Using the spin of an open shell in a 2-RDM bound: 5 electrons in 6 orbitals of BeAl at 4.00 Å

BeAl, with its nuclei 4.00 Å apart along z. We keep 5 electrons in 6 localized ROHF/cc-pVDZ orbitals of the doublet, and freeze the other 12. Filled in the mean field: 1 = s(Al), 2 = s(Be). Half filled: 3 = px(Al). Empty: 4 = py(Be), 5 = px(Be), 6 = pz(Al).

H = Σ h_pq E_pq + ½ Σ (pq|rs)(E_pq E_rs − δ_qr E_ps), where E_pq = a_p†a_q + b_p†b_q, and a and b annihilate up and down electrons. Our bounds are for this finite model, defined by these rounded integrals, with h_pq = h_qp, (pq|rs) = (qp|rs) = (rs|pq) and all others zero. All energies are in millihartree.
h11 = −1279, h22 = −1052, h33 = −997, h44 = −897, h55 = −896, h66 = −1038, h12 = −18, h16 = 56, h26 = 16, h35 = 2
(11|11) = 349, (11|22) = 133, (11|33) = 298, (11|44) = 128, (11|55) = 129, (11|66) = 317, (22|22) = 342, (22|33) = 128, (22|44) = 341, (22|55) = 340, (22|66) = 143, (33|33) = 285, (33|44) = 123, (33|55) = 126, (33|66) = 266, (44|44) = 366, (44|55) = 326, (44|66) = 137, (55|55) = 364, (55|66) = 138, (66|66) = 316
(12|12) = 1, (13|13) = 62, (15|15) = 1, (16|16) = 69, (23|23) = 1, (24|24) = 73, (25|25) = 72, (26|26) = 6, (35|35) = 3, (36|36) = 17, (45|45) = 19, (46|46) = 2, (56|56) = 2
(11|12) = 1, (11|16) = −2, (11|26) = −18, (11|35) = −15, (22|12) = 1, (22|16) = −26, (22|26) = 25, (22|35) = 14, (33|12) = 1, (33|16) = −3, (33|26) = −14, (33|35) = −14, (44|16) = −24, (44|26) = 26, (44|35) = 13, (55|16) = −24, (55|26) = 26, (55|35) = 15, (66|12) = 2, (66|16) = −1, (66|26) = −17, (66|35) = −11
(12|16) = −7, (12|26) = −1, (13|15) = −6, (13|25) = 5, (13|36) = −1, (13|56) = −1, (14|24) = −1, (15|25) = −2, (16|26) = 1, (16|35) = −3, (23|25) = 5, (23|36) = −2, (23|56) = 1, (24|46) = 10, (25|36) = −2, (25|56) = 10, (26|35) = 3, (34|45) = 1, (36|56) = −1

How cheaply can we narrow the window on the energy E of the lowest doublet, and how much comes from its spin alone? The variational 2-RDM (two-electron reduced density matrix) lower bound, or bootstrap, is a semidefinite program. Its unknowns are the one- and two-body moments (expectation values), and it minimizes ⟨H⟩ under conditions that the true state meets. The moments that it finds, the minimizer, need not be those of any state. They can be taken real, and averaged over spin rotations and the changes of orbitals' signs that leave H unchanged. For an open shell, averaging over rotations makes the program smaller but the bound weaker. We start with the sum rules ⟨N⟩ = 5, ⟨E_pq N⟩ = 5⟨E_pq⟩ and ⟨S²⟩ = ¾, and with ⟨O†O⟩ ≥ 0 for every O that removes two electrons (the P condition), adds two (Q) or moves one (G). Our plan from the start is to take the state with Sz = S in place of the average over rotations. In the first step we compare that with some cheap conditions, and then we set a target for the gap. At each later step we try further conditions, going on to larger ones, up to a limit, if none gains much. We shortlist them by their results, and from that list keep the cheapest that meets the target, or else the cheapest that gains at least half as much as the best.

For orbital 1, say, α1 = a1†a1, β1 = b1†b1, α1′ = 1 − α1, n1 = E11, m1 = 2 − n1, q1 = n1 − 1, S1 is its spin, and z1 and s1 project on zero and single occupation. A configuration lists the number of electrons in each orbital. The upper bound comes from a trial state, here the lowest doublet eigenvector, at −3689.398. Its main configurations, with their weights rounded down, are 221000 90.0%, 201200 3.8%, 201020 3.6%, 021002 1.9%, 210011 0.08%, 001202 0.08%. Numbers are computed in floating point unless they are called proved. Proved bounds are rounded outwards. Unproved energies and gains can be off by 1 in their last digit, as we round them so that they add up. Working uses the printed numbers, an expectation value given without working uses the unrounded moments, and a 0 may be a small number rounded.

Step 1. P, Q and G give −3693.495, which leaves a gap of 4.097. We show a few of the moments, rounded, in units of 10⁻⁴. We mostly pick ones that differ a lot from the trial state's, or that a test below depends on.
moment | meaning | trial state | minimizer
z1 | s(Al) empty | 214 | 323
m2n6 | holes in s(Be) times electrons in pz(Al) | 83 | 1125
S1·S3 | spin correlation of s(Al) and px(Al) | 0 | 153
S1·S6 | spin correlation of s(Al) and pz(Al) | −1 | 2
S3·S5 | spin correlation of px(Al) and px(Be) | 0 | −232
S3·S6 | spin correlation of px(Al) and pz(Al) | −1 | 103
E61² | a pair from s(Al) to pz(Al) | −2882 | −3401
Against the trial state, the minimizer changes the terms of H that move no electrons by +5.50. Among the others, it saves most on moving a pair from s(Al) to pz(Al) (−3.59), then an electron from s(Be) to pz(Al) (−1.23), then a pair from s(Be) to py(Be) (−1.18).

In this step we search separately for inequalities that involve the total spin, and reserve up to two numbered tests for them, even if other kinds of test promise more. To find the other numbered tests, we scan thousands of simple inequalities and equations at the minimizer, and pick a few that it breaks, favouring short ones with a large estimated gain. For contrast, we sometimes add one that it meets.

(1) While s(Al) holds one electron, the other orbitals have spin 0 or 1, to make ½ in all. Then S1·S = ½(S² + S1² − (S − S1)²) is ¾ or −¼. So S1·S ≤ ¾ s1.
⟨S1·S⟩ = ⟨¾ s1 + S1·S2 + S1·S3 + S1·S4 + S1·S5 + S1·S6⟩ = ¾(7) + (−1) + 153 + 0 + (−7) + 2 ≈ 152
⟨¾ s1 − S1·S⟩ = ¾(7) − 152 ≈ −147, which is impossible. The trial state gives 2.2.

(2) Let T = S3 + S5, the spin of px(Al) and px(Be), and R = S − T. They must couple to spin ½, so T·S = ½(S² + T² − R²) is 0 if T² = 0, and otherwise has these ranges: T² = ¾, −¼ to ¾; T² = 2, −½ to 1. So T² − T·S ≥ 0.
⟨T·R⟩ = ⟨S1·S3 + S2·S3 + S3·S4 + S3·S6 + S1·S5 + S2·S5 + S4·S5 + S5·S6⟩ = 153 + 0 + 31 + 103 + (−7) + 9 + 0 + (−21) = 268
With T·S = T² + T·R, ⟨T² − T·S⟩ = ⟨−T·R⟩ = −268, which is impossible. The trial state gives 1.5.

(3) The spin of px(Al) can couple to s(Al) only while that holds one electron, and S1·S3 is −¾ in a singlet and ¼ in a triplet. So S1·S3 ≤ ¼ s1.
⟨¼ s1 − S1·S3⟩ = ¼(7) − 153 ≈ −151, which is impossible. The trial state gives 1.2.

Erdahl's T1 condition is ⟨O†O + OO†⟩ ≥ 0 for any sum O of products of three annihilators. The three-body terms cancel. T2 is like T1, but for products of a creator followed by two annihilators. Three sets in braces give the orbitals for each of O's three factors. Doublet or quartet limits O to that spin. We can ask that a few orbitals have a positive reduced density matrix, with only the electron numbers and spins that the other orbitals can complete. Its higher moments are new unknowns, shared with any other condition on those orbitals.
A condition's cost is its number of Lagrange multipliers: one for an equation or inequality, and r(r + 1)/2 for each spin block with r rows, which makes 2034 for P, Q and G. Its least eigenvalue is that of its matrix at the current minimizer, in the moments' units, with a row for each distinct product of operators. Its gain is the rise in the bound when we add it and solve again. A density matrix has a row for each allowed state. Higher moments are chosen to make the least eigenvalue as large as possible, even where kept conditions share them.
Instead of averaging over rotations, we can take the member |ψ⟩ of the multiplet with Sz = S. Its up and down moments are then separate unknowns, the sum rules say that N↑ − 3, N↓ − 2 and S₊ = Σ a_p†b_p annihilate it, and each block has one change in Sz instead of one spin.
To search for good orbitals for a type of condition, we estimate the gains of many choices, solve with up to three of the most promising, and list the best. Other candidates may just take the orbitals of a numbered test. In all we solve with 12 conditions, and list 9.
condition | cost | least eigenvalue | gain
(1) alone | 1 | – | 0.921
(2) alone | 1 | – | 0.065
(2) for every choice of orbitals | 15 | – | 1.621
density matrix of {1,3} | 15 | −76 | 1.478
doublet T1 on {1}{2,3}{3,6} | 28 | −219 | 2.226
(3) for every choice of orbitals | 30 | – | 1.501
density matrix of {1,3,6} | 104 | −19 | 2.129
quartet T2 on {2,5,6}†{1,5,6}{3,5,6} | 171 | −114 | 0.089
P, Q and G for Sz = S | 5772 | – | 3.108
Taking Sz = S gains most in this table, but we put a low cap on the others' cost. Adding all of T1 instead would gain 3.487 at a cost of 2695. As planned, we take Sz = S from now on, and the gap falls to 0.989. We set a target of 0.1.

Step 2.
moment | meaning | trial state | minimizer
m2n5 | holes in s(Be) times electrons in px(Be) | 1520 | 1577
m2n6 | holes in s(Be) times electrons in pz(Al) | 83 | 811
α3 − β3 | spin density of px(Al) | 9984 | 9770
α6 − β6 | spin density of pz(Al) | −1 | 68
E62 | an electron from s(Be) to pz(Al) | 330 | 103

(4) X = β4 + α5 − α2′ takes integer values, so X(X − 1) ≥ 0.
⟨½X(X − 1)⟩ = ⟨α2′ − α2′β4 − α2′α5 + β4α5⟩ = 759 − 400 − 399 + 14 = −26, which is impossible. The trial state gives 2.5.

(5) X = n4 + n5 − m2, the electrons in s(Be), py(Be) and px(Be) less 2, takes integer values, so X² ≥ X.
⟨X⟩ = ⟨n4 + n5 − m2⟩ = 849 + 822 − 1568 = 103
⟨X²⟩ = ⟨α2′ + β2′ + α4 + β4 + α5 + β5 + 2 α2′β2′ − 2 α2′α4 − 2 β2′α4 − 2 α2′β4 − 2 β2′β4 − 2 α2′α5 − 2 β2′α5 − 2 α2′β5 − 2 β2′β5 + 2 α4β4 + 2 α4α5 + 2 β4α5 + 2 α4β5 + 2 β4β5 + 2 α5β5⟩ = 759 + 809 + 443 + 405 + 440 + 382 + 2(755) − 2(402) − 2(416) − 2(400) − 2(405) − 2(399) − 2(422) − 2(376) − 2(381) + 2(401) + 2(28) + 2(14) + 2(1) + 2(21) + 2(377) = 30
⟨½X(X − 1)⟩ = ½(30) − ½(103) = −36.5, which is impossible. The trial state gives 10.8. Mixing in 36.5/47.3 ≈ 77% of the trial state would repair it, so alone it can close at most that much of the gap.

Braces limit O to some orbitals. Spin-resolved P, Q and G count only the part of O|ψ⟩ whose spin equals its Sz = M ≥ 0. With O′ = [S₊, O] and O″ = [S₊, O′], its squared norm is ⟨O†O⟩ − ⟨O′†O′⟩/(2M + 2) + ⟨O″†O″⟩/(2(2M + 2)(2M + 3)). The quadrupole sum rules say that all two-body operators of spin 2 have zero expectation in a doublet. The Brillouin conditions are ⟨[H, E_pq]⟩ = 0, which holds in any eigenstate.
We solve with 14 conditions, and list 11.
condition | cost | least eigenvalue | gain
(5) alone | 1 | – | 0.097
Brillouin conditions | 15 | – | 0.000
T2 on {4,5} | 116 | −19 | 0.062
quadrupole sum rules | 120 | – | 0.171
density matrix of {2,4,5} | 218 | – | 0.247
density matrices of all pairs | 390 | – | 0.118
T1 on {1}{1,3,6}{1,2,3,5} | 450 | −58 | 0.379
T2 on {2,4}†{2,4}{4,6} | 462 | −82 | 0.068
spin-resolved P | 786 | −6.5 | 0.018
spin-resolved Q | 786 | −28 | 0.024
spin-resolved G | 3294 | −17 | 0.087
Nothing comes from the Brillouin conditions, since P, Q and G are the same in any orbitals, so that no rotation of the minimizer can lower its energy. We keep the density matrix of {2,4,5}, and the gap falls to 0.742.

Step 3.
moment | meaning | trial state | minimizer
m1m2 | holes in s(Al) times holes in s(Be) | 71 | 724
m2n6 | holes in s(Be) times electrons in pz(Al) | 83 | 816
α3 − β3 | spin density of px(Al) | 9984 | 9866
α6 − β6 | spin density of pz(Al) | −1 | 53
E62 | an electron from s(Be) to pz(Al) | 330 | 175

(6) In a doublet, the spins of s(Be) and px(Be) are correlated equally along every axis, since S2·S5 − 3 S2z S5z has spin 2, which can't couple ½ to ½.
⟨S2·S5 − 3 S2z S5z⟩ = ⟨½ α2′α5 − ½ β2′α5 − ½ α2′β5 − a2†b5†b2a5 + ½ β2′β5⟩ = ½(386) − ½(408) − ½(373) − 0 + ½(376) = −9.5, which is impossible.

(7) This tests the amplitude for moving two electrons from s(Be) and px(Al) to px(Be) and pz(Al) with the T2 operators u = b2†b1b6, v = a5†b1a3 and w = a6†b1a2, writing (u,v) for ⟨u†v + vu†⟩.
(u,u) = ⟨β1β2′β6 + β1′β2β6′⟩ = ⟨β1′ − β1′β2′ − β1′β6 + β2′β6⟩ = 231 − 180 − 224 + 191 = 18
(v,v) = ⟨β1α3α5′ + β1′α3′α5⟩ = ⟨α3 − β1′α3 + β1′α5 − α3α5⟩ = 9888 − 216 + 42 − 324 = 9390
(w,w) = ⟨β1α2α6′ + β1′α2′α6⟩ = ⟨1 − β1′ − α2′ − α6 + β1′α2′ + β1′α6 + α2′α6⟩ = 10000 − 231 − 781 − 291 + 189 + 226 + 223 = 9335
(u,v) = ⟨a5†b6†b2a3⟩ = −566
(u,w) = ⟨a6†b6†b2a2⟩ = −417
(v,w) = ⟨−a3†a6†a5a2⟩ = 51
For O = 20u + v + w, (O,O) = 400(18) + 9390 + 9335 + 40(−566) + 40(−417) + 2(51) = −13293, which is impossible. The trial state gives 13829. So alone it can close at most 13293/27122 ≈ 49% of the gap.

We solve with 15 conditions, and list 11.
condition | cost | least eigenvalue | gain
(7) alone | 1 | – | 0.065
(7) with any coefficients | 6 | −34 | 0.088
T2 on {1,3} | 116 | −9.8 | 0.018
quadrupole sum rules | 120 | – | 0.100
T1 on {3}{1,6}{1,2,6} | 144 | −19 | 0.116
density matrix of {1,2,6} | 218 | – | 0.317
T2 on {2,4}†{2,6}{4,6} | 462 | −95 | 0.080
density matrices of {1,2,4}, {1,2,6} and {2,4,6} | 654 | – | 0.342
spin-resolved Q | 786 | −11 | 0.007
spin-resolved P | 786 | −10 | 0.008
spin-resolved G | 3294 | −23 | 0.064
We keep the density matrix of {1,2,6}, and the gap falls to 0.425.

Step 4.
moment | meaning | trial state | minimizer
s3 | px(Al) singly occupied | 9985 | 9918
α3 − β3 | spin density of px(Al) | 9984 | 9905
α6 − β6 | spin density of pz(Al) | −1 | 48
E62² | a pair from s(Be) to pz(Al) | −69 | −456
E62E53 | electrons from s(Be) to pz(Al) and from px(Al) to px(Be) | −393 | −663
Against the trial state, the minimizer changes the terms of H that move no electrons by +0.65. Among the others, it saves most on moving a pair from s(Be) to pz(Al) (−0.23), then two electrons from s(Be) and px(Al) to px(Be) and pz(Al) (−0.18), then a pair from s(Al) to px(Al) (−0.18).

(8) This tests the amplitude for moving two electrons from s(Be) and px(Al) to px(Be) and pz(Al) with the T2 operators u = b6†a3a6, v = b2†a2a3 and w = b2†a5a6.
(u,u) = ⟨α3α6β6′ + α3′α6′β6⟩ = ⟨β6 + α3α6 − α3β6 − α6β6⟩ = 228 + 213 − 211 − 224 = 6
(v,v) = ⟨α2β2′α3 + α2′β2α3′⟩ = ⟨α2′ − α2′β2′ − α2′α3 + β2′α3⟩ = 785 − 779 − 732 + 732 = 6
(w,w) = ⟨β2′α5α6 + β2α5′α6′⟩ = ⟨1 − β2′ − α5 − α6 + β2′α5 + β2′α6 + α5α6⟩ = 10000 − 798 − 404 − 276 + 396 + 81 + 76 = 9075
(u,v) = ⟨a2†b6†b2a6⟩ = 3
(u,w) = ⟨−a5†b6†b2a3⟩ = 377
(v,w) = ⟨a5†a6†a3a2⟩ = 283
For O = 18u + 12v − w, (O,O) = 324(6) + 144(6) + 9075 + 432(3) − 36(377) − 24(283) = −7185, which is impossible. The trial state gives 4587. So alone it can close at most 7185/11772 ≈ 61% of the gap.

(9) The spin of s(Al) can't pair fully with s(Be) and px(Be) at once. They have spin j ≤ 1, and its product with a spin ½ is at least −(j + 1)/2. So S1·(S2 + S5) ≥ −s1.
⟨s1 + S1·S2 + S1·S5⟩ = 5.9 + (−3.4) + (−1.4) = 1.1, so it holds. The trial state gives 2.81.

We solve with 26 conditions, and list 12. From a long list like this one we also drop some at random, but never the best of all.
condition | cost | least eigenvalue | gain
(8) alone | 1 | – | 0.021
(8) with any coefficients | 6 | −15 | 0.024
quadrupole sum rules | 120 | – | 0.044
T2 on {2}†{2,3,6}{2,3,5,6} | 504 | −20 | 0.032
density matrices of {2,3,5}, {2,5,6} and {3,4,5} | 654 | – | 0.074
density matrices of {1,2,4}, {1,2,6} and {2,4,6} | 654 | – | 0.025
spin-resolved P | 786 | −2.5 | 0.005
spin-resolved Q | 786 | −4.5 | 0.005
density matrices of {2,3,5}, {2,4,6}, {2,5,6} and {3,4,5} | 872 | – | 0.099
T2 on {2,5,6}†{2,5}{2,3,6} | 2592 | −41 | 0.086
T1 on {1,2,3,5,6} | 2660 | −45 | 0.255
spin-resolved G | 3294 | −6.3 | 0.039
The last addition has cut the gain of the density matrices of {1,2,4}, {1,2,6} and {2,4,6} from 0.342 to 0.025. We keep T1 on {1,2,3,5,6}, and the gap falls to 0.170.

Step 5. The unit is now 10⁻⁵.
moment | meaning | trial state | minimizer
q3 | excess electrons in px(Al) | −34 | −251
α3 − β3 | spin density of px(Al) | 99843 | 99550
α6 − β6 | spin density of pz(Al) | −14 | 196
E62² | a pair from s(Be) to pz(Al) | −685 | −2531
E62n5 | an electron from s(Be) to pz(Al), times electrons in px(Be) | −47 | −146

(10) In a doublet, the spins of py(Be) and px(Be) are correlated equally along every axis, since S4·S5 − 3 S4z S5z has spin 2, which can't couple ½ to ½.
⟨S4·S5 − 3 S4z S5z⟩ = ⟨−½ α4α5 + ½ β4α5 + ½ α4β5 − a4†b5†b4a5 − ½ β4β5⟩ = −½(27) + ½(4) + ½(2) − (−2) − ½(1) = −9, which is impossible.

(11) This tests the amplitude for moving an electron from s(Be) to pz(Al) with the T2 operators u = b2†a2a6, v = b5†a2a5, w = b4†a2a4 and x = b6†a3a5.
(u,u) = ⟨α2β2′α6 + α2′β2α6′⟩ = ⟨α2′ − α2′β2′ − α2′α6 + β2′α6⟩ = 18
(v,v) = ⟨α2α5β5′ + α2′α5′β5⟩ = ⟨α5 − α2′α5 + α2′β5 − α5β5⟩ = 46
(w,w) = ⟨α2α4β4′ + α2′α4′β4⟩ = ⟨α4 − α2′α4 + α2′β4 − α4β4⟩ = 25
(x,x) = ⟨α3α5β6′ + α3′α5′β6⟩ = ⟨β6 + α3α5 − α3β6 − α5β6⟩ = 3685
(u,v) = ⟨−a6†b5†b2a5⟩ = 75
(u,w) = ⟨−a6†b4†b2a4⟩ = 44
(u,x) = 0
(v,w) = ⟨−a4†b5†b4a5⟩ = 2
(v,x) = ⟨−a3†b5†b6a2⟩ = 416
(w,x) = 0
For O = 9u − 9v − 5w + x, (O,O) = 81(18) + 81(46) + 25(25) + 3685 − 162(75) − 90(44) + 18(0) + 90(2) − 18(416) − 10(0) = −13924, which is impossible. The trial state gives 2656.

T2′ extends T2 by letting each of its two squares add its own single annihilators, on any of the same orbitals, to O.
We solve with 21 conditions, and list 12.
condition | cost | least eigenvalue | gain
(11) with any coefficients | 10 | −75 | 0.009
quadrupole sum rules | 120 | – | 0.021
spin-resolved P | 786 | −16 | 0.002
spin-resolved Q | 786 | −0.29 | 0.000
density matrices of {2,3,5}, {2,4,6}, {2,5,6} and {3,4,5} | 872 | – | 0.028
density matrices of {1,2,4}, {2,4,6}, {2,5,6} and {3,4,5} | 872 | – | 0.029
T2 on {4,5}†{2,4,5}{4,5,6} | 1796 | −63 | 0.008
T2′ on {2,4,6} | 1896 | −72 | 0.006
spin-resolved G | 3294 | −11 | 0.011
all of T1 | 8610 | −37 | 0.037
T2′ on {1,2,3,6} | 9912 | −26 | 0.027
T2 on {1,2,3,4,5,6}†{4,5,6}{2,3,5,6} | 33420 | −131 | 0.036
We keep the quadrupole sum rules, and the gap falls to 0.149.

Step 6.
moment | meaning | trial state | minimizer
q3 | excess electrons in px(Al) | −34 | −181
α3 − β3 | spin density of px(Al) | 99843 | 99630
α6 − β6 | spin density of pz(Al) | −14 | 110
E62² | a pair from s(Be) to pz(Al) | −685 | −2513
E62n5 | an electron from s(Be) to pz(Al), times electrons in px(Be) | −47 | −125

(12) This tests the amplitude for moving two electrons from s(Be) and pz(Al) to px(Al) and px(Be) with the T2 operators u = b5†a2a5, v = b2†a2a6, w = b5†a1a5 and x = b6†a3a5.
(u,u) = ⟨α2α5β5′ + α2′α5′β5⟩ = ⟨α5 − α2′α5 + α2′β5 − α5β5⟩ = 55
(v,v) = ⟨α2β2′α6 + α2′β2α6′⟩ = ⟨α2′ − α2′β2′ − α2′α6 + β2′α6⟩ = 28
(w,w) = ⟨α1α5β5′ + α1′α5′β5⟩ = ⟨α5 − α1′α5 + α1′β5 − α5β5⟩ = 145
(x,x) = ⟨α3α5β6′ + α3′α5′β6⟩ = ⟨β6 + α3α5 − α3β6 − α5β6⟩ = 3714
(u,v) = ⟨−a6†b5†b2a5⟩ = 45
(u,w) = ⟨a2†a1α5 − a2†a1β5⟩ = 34
(u,x) = ⟨−a3†b5†b6a2⟩ = 444
(v,w) = 0
(v,x) = 0
(w,x) = ⟨−a3†b5†b6a1⟩ = −17
For O = 9u − 6v − 2w − x, (O,O) = 81(55) + 36(28) + 4(145) + 3714 − 108(45) − 36(34) − 18(444) + 24(0) + 12(0) + 4(−17) = −4387, which is impossible. The trial state gives 1634.

We solve with 10 conditions, and list 9.
condition | cost | least eigenvalue | gain
density matrix of {1,2,4} | 218 | – | 0.005
density matrices of all pairs | 390 | – | 0.000
spin-resolved Q | 786 | −0.18 | 0.000
spin-resolved P | 786 | −6.4 | 0.001
density matrices of {1,2,4}, {2,3,5}, {2,5,6} and {3,4,5} | 872 | – | 0.019
spin-resolved G | 3294 | −6.1 | 0.010
T2 on {2,5,6}†{5,6}{1,2,3} | 3312 | −40 | 0.005
all of T1 | 8610 | −29 | 0.037
T2 on {1,2,3,4,5,6}†{1,2,4,6}{1,2,4,5,6} | 45480 | −56 | 0.031
We keep the density matrices of {1,2,4}, {2,3,5}, {2,5,6} and {3,4,5}, and the gap falls to 0.130.

We stop here, at our limit of six steps.

The bound falls short of the target. All three spin-resolved conditions and the quadrupole sum rules, in place of our additions, would leave 0.761. Leaving out each addition in turn would lose 0.010, 0.026, 0.172, 0.015 and 0.019. For comparison, P, Q and G for Sz = S would leave 0.208 with all of T1 at a cost of 8610, or 0.005 with all of T2′ at a cost of 109632.

For the conditions that we kept, the Lagrange multipliers write H as a constant plus terms with nonnegative expectation values (a sum-of-squares certificate, too long to print). Rounding them and the trial state, checking in exact arithmetic and rounding the result outwards proves −3689.529 ≤ E ≤ −3689.398.
Evaluating the certificate in the trial state shows where the remaining gap is, rounded so as to add up: 0.005 in P, 0.006 in Q, 0.051 in G, 0.002 in the density matrix of {2,4,5}, 0.018 in the density matrix of {1,2,6}, 0.036 in T1 on {1,2,3,5,6} and 0.012 in the density matrices of {1,2,4}, {2,3,5}, {2,5,6} and {3,4,5}. The other condition has under 0.001.